Consistent marginals for a spin-(½, 1) Heisenberg strip with two sites, one square and four pentagons per cell

Each cell n ∈ ℤ has spins aₙ and bₙ of lengths ½ and 1 (ħ = 1), and

H = Σₙ [aₙ·aₙ₊₁ + aₙ·bₙ₊₁ + bₙ·aₙ₊₂ + bₙ·bₙ₊₂].

Bound the ground-state energy per cell, e, by requiring a cluster's density matrix to look translation invariant.

Gaps and percentages come from the printed, rounded numbers, unless stated otherwise.

On the consecutive sites b₁, a₂, b₂, a₃, b₃ (written b₁…b₃), sharing each term equally among its copies gives

K = a₂·a₃ + a₂·b₃ + b₁·a₃ + b₁·b₃,

whose translates add up to H. The lowest sectors of K begin at −2.75 for total spin 0 (4 multiplets), −3.75 for 1 (9) and −2.75 for 2 (8). So e ≥ −3.75 (bounds are verified and rounded outwards). Averaged over translations, the true state has the same reduced density matrix (marginal) on b₁a₂b₂ and b₂a₃b₃, and minimizing ⟨K⟩ under that condition raises the bound to −3.144. To see what matters, each row below requires one more operator to have the same mean on all its copies in the cluster. Each was picked for its gain and simplicity, from up to 13 tried at that step.

operator | copies' means in the previous optimal density matrix | e ≥ | part of the full gain so far | lost if only this row is dropped (from unrounded values)
aₙ·bₙ | 0.00, 0.50 | −3.443 | 51% | 5%
bₙ·aₙ₊₁ | 0.47, −0.39 | −3.185 | 93% | 5%
{aₙ₊₁·bₙ, bₙ·bₙ₊₁} (anticommutator) | 0.07, 0.26 | −3.162 | 97% | 3%
{bₙ·bₙ₊₁, bₙ₊₁·aₙ₊₁} (anticommutator) | 0.14, 0.004 | −3.144 | 100% | 3%

The multipliers of these conditions add terms that cancel between translates. Rounded, they give the certificate

K′ = a₂·a₃ + a₂·b₃ + b₁·a₃ + b₁·b₃ − 0.6 a₂·b₂ + 0.6 a₃·b₃ + 0.6 b₁·a₂ − 0.6 b₂·a₃ − 0.2 {a₂·b₁, b₁·b₂} + 0.2 {a₃·b₂, b₂·b₃} + 0.2 {b₁·b₂, b₂·a₂} − 0.2 {b₂·b₃, b₃·a₃}.

For total spin 0, with b₁ + a₂ and b₁ + a₂ + b₂ of lengths (½, ½), (3/2, ½), (½, 3/2) or (3/2, 3/2), the matrix is [[−59/20, −2√2/5, −2√2/5, 0], [−2√2/5, −3/20, 0, −√5/5], [−2√2/5, 0, −3/20, −√5/5], [0, −√5/5, −√5/5, −7/4]]. The lowest sectors of K′ begin at −(51 + 4√10)/20 ≈ −3.1825 for total spin 0, −3.147 for 1 and −2.708 for 2. So e ≥ −3.183. The last row's −3.144 uses the multipliers before rounding, in a separate certificate.

Matrix-product states of bond dimension χ give e ≤ −1.935 (χ = 2), −2.153 (χ = 4), −2.230 (χ = 8), −2.323 (χ = 16) and −2.371 (χ = 32). The best product state found has −1.858, so the correlation energy is about 0.513. The table's three lower bounds impose no condition, equal means for the terms of H, and equal marginals. The gap from the third to −2.371 is given relative to the correlation energy.

best cluster tried of each length | states | no condition | terms of H | marginals | gap | time
b₁…b₃ | 108 | −3.75 | −3.75 | −3.144 | 151% | 0.5 s
a₁…b₃ | 216 | −3.665 | −3.597 | −3.077 | 138% | 0.1 s
b₁…b₄ | 648 | −3.387 | −3.297 | −2.870 | 97% | 0.2 s
a₁…b₄ | 1296 | −3.164 | −3.105 | −2.788 | 81% | 0.5 s
b₁…b₅ | 3888 | −2.866 | −2.719 | −2.548 | 35% | 7 s

Hence −2.548 ≤ e ≤ −2.371. The lower bound comes from the marginals on b₁…b₅, by a separate certificate that is not printed. On b₁…b₅, operators outside H close 49% of the gap left at −2.719.

uncertified mean | optimum on 5 spins | on 9 | trial state
aₙ·aₙ₊₁ | −0.067 | −0.101 | −0.110
aₙ·bₙ₊₁ | −0.887 | −0.651 | −0.587
bₙ·aₙ₊₂ | −0.887 | −0.651 | −0.587
bₙ·bₙ₊₂ | −1.302 | −1.143 | −1.089
aₙ·bₙ | 0.282 | 0.288 | 0.282
bₙ·aₙ₊₁ | 0.282 | 0.288 | 0.282
{aₙ₊₁·bₙ, bₙ·bₙ₊₁} | 0.123 | 0.240 | 0.251
{bₙ·bₙ₊₁, bₙ₊₁·aₙ₊₁} | 0.123 | 0.240 | 0.251

The optimum has entropy 1.64 bits on b₁…b₃ but 3.68 on b₁a₂b₂, a drop that no translation-invariant state can have. On b₁…b₅ the drop is 0.54 bits.